A Delsarte–Yudin test of the axes through an eigenspace embedding of the block graph of a Steiner system S(2, 3, 33) as a ground state of −ln r on ℝP³¹

N = 176 undirected axes in ℝ³² act as classical particles. Two at an angle θ have the distance r = sin θ. The energy E sums −ln r over all 15400 pairs, and E₀ is its minimum. The candidate is the axes through the vertices of the block graph of a Steiner system S(2, 3, 33), which is distance-regular with intersection array {45, 26; 1, 9}, projected on the eigenspace 12 of its adjacency matrix and normalized.

Bounds are rounded outwards (lower ones down, upper ones up). Unlike other decimals, differences from a bound (also as percentages) use its printed value.

A vertex has 45, 130 others at graph distances 1, 2. The eigenvalue equation for the inner products t_i at distance i reads 45t₁ = 12, 1 + 18t₁ + 26t₂ = 12t₁, so they are 4/15, −1/10. Their squares sum to 11/2 over all vertices, which confirms the dimension 176/(11/2) = 32. For axes these inner products are squared.

With t = cos²θ, a pair has f(t) = −½ ln(1 − t). The zonal polynomials of ℝP³¹ are P₁ = (32t − 1)/31, P₂ = (408t² − 68t + 1)/341, P₃ = (3648t³ − 1368t² + 108t − 1)/2387, … Decimals are calculated from unrounded values, and then rounded.
t | partners n | f | P₁ | P₂ | P₃
1/100 | 130 | 0.00502517 | −17/775 | 41/38750 | −151/6781250
16/225 | 45 | 0.0368831 | 287/6975 | −2719/523125 | 0.00044998
So E/N = ½ Σ n f = 1.15651. The candidate's structure factors S_k = 1 + Σ n P_k are S₁ = 0, S₂ = 2101/2325, S₃ = 4807/4725, so it's a 1-design. Any configuration's S_k are sums of squares, and for h = Σ c_k P_k,
2E/N = 176c₀ − h(1) + Σ n (f − h) + Σ_(k≥1) c_k S_k.
A bound needs h ≤ f and c₁, c₂, … ≥ 0.

Interpolating f at its own 1/100, 1/100, 16/225, 16/225 gives Newton coefficients 0.00502517, 0.505051, 0.266084, 0.188937, and h = 0.016384 + 0.530594 P₁ + 0.267218 P₂ + 0.123628 P₃. It proves E₀/N ≥ 0.9728, and misses the candidate by (c₂S₂ + c₃S₃)/2 ≈ 0.184.

With S₁ = 0 the 175 partners have the mean t = 9/350, so Jensen's inequality suggests a tangent nearby. At t = 1/39, f = 0.0129877 and f′ = 0.513158, so the tangent is h = 0.015866 + 0.497122 P₁. The slack f − h = (t − 1/39)² f⁽²⁾(ξ)/2 is nonnegative, like every derivative of f. Hence E₀/N ≥ (176c₀ − h(1))/2 ≈ (176 × 0.015866 − 0.512988)/2, and
1.1397 ≤ E₀/N ≤ 1.1566.

These bounds differ by 0.0169, which is 6.1% of the 0.278 saved over random positions. Of the slack, 24.7% comes from t = 1/100 and 75.3% from t = 16/225.